Ground-state bootstrap of two planar rotors with chiral coupling

The angles φⱼ have period 2π, and nⱼ = −i ∂/∂φⱼ has no cut-off. H = n₁² + n₂² + V, with
  V = −4 cos 2φ₁ + 4 sin(φ₁ − φ₂) − 4 cos 2φ₂.
Bound the ground energy E₀ on both sides.

Bounds are rounded outwards (lower ones down, upper ones up). Gaps and growth factors come from the printed numbers.

The ground state is invariant under (φ₁, φ₂) → (−φ₁, −φ₂ + π), (φ₁, φ₂) → (φ₁ + π, φ₂ + π) and (φ₁, φ₂) → (φ₂, φ₁ + π). For an angle θ, write i[H, θ] = 2κm with [θ, m] = i, and V′ = i[m, V]. The stationarity of m sin tθ is the recursion 2κt⟨m cos tθ m⟩ = ⟨V′ sin tθ⟩ − ½κt³⟨cos tθ⟩. For instance, at t = 1:
  θ = 2φ₁: κ = 4, m = 0.5n₁, V′ = 4 sin 2φ₁ + 2 cos(φ₁ − φ₂)
    ⟨m cos θ m⟩ = 0.25 − 0.25⟨cos 2φ₁⟩ + 0.125⟨sin(φ₁ + φ₂)⟩ − 0.25⟨cos 4φ₁⟩ + 0.125⟨sin(3φ₁ − φ₂)⟩
  θ = φ₁ − φ₂: κ = 2, m = 0.5n₁ − 0.5n₂, V′ = 4 sin 2φ₁ + 4 cos(φ₁ − φ₂) − 4 sin 2φ₂
    ⟨m cos θ m⟩ = ⟨cos(φ₁ + φ₂)⟩ − 0.25⟨cos(φ₁ − φ₂)⟩ − 0.5⟨cos(3φ₁ − φ₂)⟩ + 0.5⟨sin(2φ₁ − 2φ₂)⟩ − 0.5⟨cos(φ₁ − 3φ₂)⟩

For a real periodic F, H is the local energy ε = (H exp F)/exp F plus a positive form in the operators ∂ⱼ − ∂ⱼF. Take
  F = 0.5 cos 2φ₁ − 0.7 sin(φ₁ − φ₂) + 0.5 cos 2φ₂
  ∂₁F = −sin 2φ₁ − 0.7 cos(φ₁ − φ₂)
  ∂₂F = 0.7 cos(φ₁ − φ₂) − sin 2φ₂
  ε = −1.49 − 2 cos 2φ₁ + 2.6 sin(φ₁ − φ₂) − 2 cos 2φ₂ + 0.5 cos 4φ₁ − 0.7 sin(3φ₁ − φ₂) − 0.49 cos(2φ₁ − 2φ₂) − 0.7 sin(φ₁ − 3φ₂) + 0.5 cos 4φ₂
A sum of squares proves ε ≥ −4.99, so E₀ ≥ −4.99. With more harmonics,
  F = 0.66 cos 2φ₁ − 0.83 sin(φ₁ − φ₂) + 0.66 cos 2φ₂ − 0.02 cos 4φ₁ + 0.04 sin(3φ₁ − φ₂) + 0.04 sin(φ₁ − 3φ₂) − 0.02 cos 4φ₂
  ε = −2.4537 − 1.1216 cos 2φ₁ + 2.0232 sin(φ₁ − φ₂) − 1.1216 cos 2φ₂ + 0.5512 cos 4φ₁ + 0.0136 sin(3φ₁ + φ₂) − 0.6956 sin(3φ₁ − φ₂) − 0.0096 cos(2φ₁ + 2φ₂) − 0.6889 cos(2φ₁ − 2φ₂) − 0.0136 sin(φ₁ + 3φ₂) − 0.6956 sin(φ₁ − 3φ₂) + 0.5512 cos 4φ₂ − 0.1056 cos 6φ₁ + 0.2248 sin(5φ₁ − φ₂) + 0.1328 cos(4φ₁ − 2φ₂) + 0.1056 sin(3φ₁ − 3φ₂) + 0.1328 cos(2φ₁ − 4φ₂) + 0.2248 sin(φ₁ − 5φ₂) − 0.1056 cos 6φ₂ + 0.0032 cos 8φ₁ − 0.0096 sin(7φ₁ − φ₂) − 0.008 cos(6φ₁ − 2φ₂) − 0.0032 sin(5φ₁ − 3φ₂) − 0.0096 cos(4φ₁ − 4φ₂) − 0.0032 sin(3φ₁ − 5φ₂) − 0.008 cos(2φ₁ − 6φ₂) − 0.0096 sin(φ₁ − 7φ₂) + 0.0032 cos 8φ₂
Now ε ≥ −4.55, so E₀ ≥ −4.55.

At level L, an operator O combines products of up to L of V's exponentials, and of up to L − 1 with one nⱼ. Every state has ⟨O†O⟩ ≥ 0, and the ground state is stationary and has ⟨O†[H, O]⟩ ≥ 0 too. The least and greatest ⟨H⟩ that they allow bound E₀, by exactly checked semidefinite duals. The gap is from the lower bound to the best trial energy, relative to the energy gained from V, −E₀ ≈ 4.11.

L | operators | lower, from ⟨O†O⟩ alone | lower | upper | gap | seconds
1 | 9 | −4.86 | −4.61 | none | 0.12 | 0.1
2 | 35 | −4.174 | −4.125 | −2.72 | 0.0031 | 0.2
3 | 85 | −4.1204 | −4.112354 | −3.66 | 2.2×10⁻⁵ | 2
4 | 159 | −4.1141 | −4.11226612 | −3.77 | 2.2×10⁻⁷ | 11

Trial states give E₀ ≤ −3.86 (a product state) and E₀ ≤ −4.11226520 (all |nⱼ| ≤ 15). With constraints left out at level 2:

restriction | lower | distance from the best trial energy grows by
no exponential multiplies an nⱼ | −4.207 | ×7.4
only multiples of one term's angle | −4.146 | ×2.6
⟨O†[H, O]⟩ ≥ 0 only at level 1, stationarity kept | −4.170 | ×4.5
no new operator uses 2φ₁ or 2φ₂ | −4.42 | ×24
no new operator uses φ₁ − φ₂ | −4.186 | ×5.8

The constraints bound other means too. The last two columns are uncertified.

mean of | certified at level 2, with ⟨H⟩ ≤ the trial energy | an optimum of ⟨O†O⟩ ≥ 0 at level 1 | product state
sin(φ₁ − φ₂) | [−0.512, −0.472] | −0.50 | −0.43
cos 2φ₁ | [0.468, 0.512] | 0.54 | 0.54
n₁² | [0.83, 0.95] | 0.74 | 1.08
n₁n₂ | [−0.210, −0.160] | −0.18 | 0 within 10⁻⁴

Second-order perturbation theory gives −8.00, which is provably too low. The harmonic approximation min V + ½Σω, with min V ≈ −8.944 and ω ≈ 5.35, 5.98, gives −3.279, which is provably too high.